Is Seidl's plan optimal for three electrons with a softened Coulomb repulsion?

On a continuous line, the unit cells from x = 0 to 9 have constant densities ρ = A 0.1, B 0.15, C 0.15, D 0.2, E 0.25, F 0.3, G 0.4, H 0.6, J 0.85. Pairs at distance d repel with w = 1/√(d² + 6.25). V is the least mean repulsion of any plan, a joint distribution of the 3 positions with density ρ.

Bounds on V are rounded outwards (lower ones down, upper ones up), and percentages come from the printed numbers. Numbers after “at least” are rounded down, and those after “within” up, as is the constant κ.

With ∫xρ = 18.45 and ∫x²ρ = 130.200, the mean d² of a pair is at most (130.200 − 340.403/3) ≈ 16.73, which would need a fixed centre of mass. As w is falling and convex in d², V ≥ 0.625.

The running totals of ρ are 0.1, 0.25, 0.4, 0.6, 0.85, 1.15, 1.55, 2.15, 3. Seidl's plan puts particles where they reach t, t + 1 and t + 2, for t uniform in (0, 1), moving linearly through
t | positions | repulsion, at the unrounded positions
0 | 0, 5.5, 7.75 | 0.586
0.1 | 1, 5.83, 7.92 | 0.627
0.15 | 1.33, 6, 8 | 0.642
0.25 | 2, 6.25, 8.12 | 0.675
0.4 | 3, 6.63, 8.29 | 0.731
0.55 | 3.75, 7, 8.47 | 0.776
0.6 | 4, 7.08, 8.53 | 0.791
0.85 | 5, 7.5, 8.82 | 0.855
1 | 5.5, 7.75, 9 | 0.888
Integrating over t gives V ≤ 0.7518084. The plan would be optimal if w were convex in d, but w is concave below d ≈ 1.77. The tangent at d = 3.19 stays under w down to 0, and using it on that stretch makes w convex and gives V ≥ 0.7373457. The two differ because neighbours come within 1.25.

A plan on cell centres becomes a continuous one, with the same distances, when all particles slide together across their cells. This one gives V ≤ 0.7612:
probability | cells | d | repulsion, rounded
0.1 | AFH | 5, 7, 2 | 0.1789 + 0.1345 + 0.3123 = 0.6257
0.05 | BFJ | 4, 7, 3 | 0.2120 + 0.1345 + 0.2561 = 0.6026
0.1 | BGJ | 5, 7, 2 | 0.1789 + 0.1345 + 0.3123 = 0.6257
0.15 | CGJ | 4, 6, 2 | 0.2120 + 0.1538 + 0.3123 = 0.6781
0.15 | DGJ | 3, 5, 2 | 0.2561 + 0.1789 + 0.3123 = 0.7473
0.05 | DHH | 4, 4, 0 | 0.2120 + 0.2120 + 0.4000 = 0.8240
0.25 | EHJ | 3, 4, 1 | 0.2561 + 0.2120 + 0.3714 = 0.8395
0.15 | FHJ | 2, 3, 1 | 0.3123 + 0.2561 + 0.3714 = 0.9398

For a lower bound, take any plan and round each coordinate up or down at random, independently and without bias, to a mesh of spacing h. That adds a variance of h²/6 on average, so if w″ ≤ κ the repulsion rises by at most κh²/6 for each pair, or κh²/2 in all. Here w″ peaks at d² = 9.375, and κ = 0.013 suffices. Whatever the plan, each cell's weight goes equally to its ends, giving node occupations m. So for any potential u on the nodes, the rounded plan costs at least the mesh bound, Σmu + min(repulsion − Σu), minimized over all their configurations. For h = 1, with an optimal u rounded:
x = 0, 1, 2, 3, 4, 5, 6, 7, 8, 9: m = 0.05, 0.125, 0.15, 0.175, 0.225, 0.275, 0.35, 0.5, 0.725, 0.425; u = 0, 0.0403, 0.0927, 0.1618, 0.2309, 0.3203, 0.3515, 0.3665, 0.3579, 0.2738
Rounded down, Σmu is 0.86941 and the minimum is −0.12396, with particles at 5, 8 and 8.

Finer meshes, with upper bounds from sliding plans across cells of side h (the best of which stands for V in gap/V), give
h | nodes | mesh bound | κh²/2, rounded up | V ≥ | V ≤ | gap/V | time
1 | 10 | 0.7454 | 0.0065 | 0.7389 | 0.7612 | 3.0% | 0.02 s
1/2 | 19 | 0.7502 | 0.0017 | 0.7485 | 0.7524 | 0.52% | 0.01 s
1/4 | 37 | 0.75081 | 0.00041 | 0.75040 | 0.75141 | 0.13% | 0.03 s
1/8 | 73 | 0.750961 | 0.000102 | 0.750859 | 0.751125 | 0.035% | 0.09 s
1/16 | 145 | 0.751012 | 0.000026 | 0.750986 | 0.751040 | 0.0072% | 0.4 s
1/32 | 289 | 0.7510179 | 0.0000064 | 0.7510115 | 0.7510250 | 0.0018% | 2 s

In the finest mesh plan, particles can coincide, and the centre of mass has variance 0.63, against 0.71 in Seidl's. A particle's mean distance to its nearest neighbour, by its cell, is (uncertified)
cell | A | B | C | D | E | F | G | H | J
Seidl's plan | 5.17 | 4.56 | 3.94 | 3.37 | 2.79 | 2.25 | 1.74 | 1.55 | 1.54
mesh plan | 5.17 | 4.55 | 3.94 | 3.48 | 2.82 | 2.24 | 1.87 | 1.07 | 1.78

The best of these bounds are 0.7510115 ≤ V ≤ 0.7510250, so Seidl's plan is too high by at least 0.10%. Changing the range in w = 1/√(d² + s), and taking the better of the mesh h = 1/16 and the bounds from Seidl's plan:
s | V ≥ | V ≤ | Seidl's plan | which is
1 | 1.019119 | 1.019122 | 1.019122 | within 0.00030%, but not proved optimal
2.25 | 0.921465 | 0.921563 | 0.921563 | within 0.011%, but not proved optimal
16 | 0.57254 | 0.57257 | 0.57548 | too high by at least 0.50%
56.25 | 0.35818 | 0.35820 | 0.36058 | too high by at least 0.66%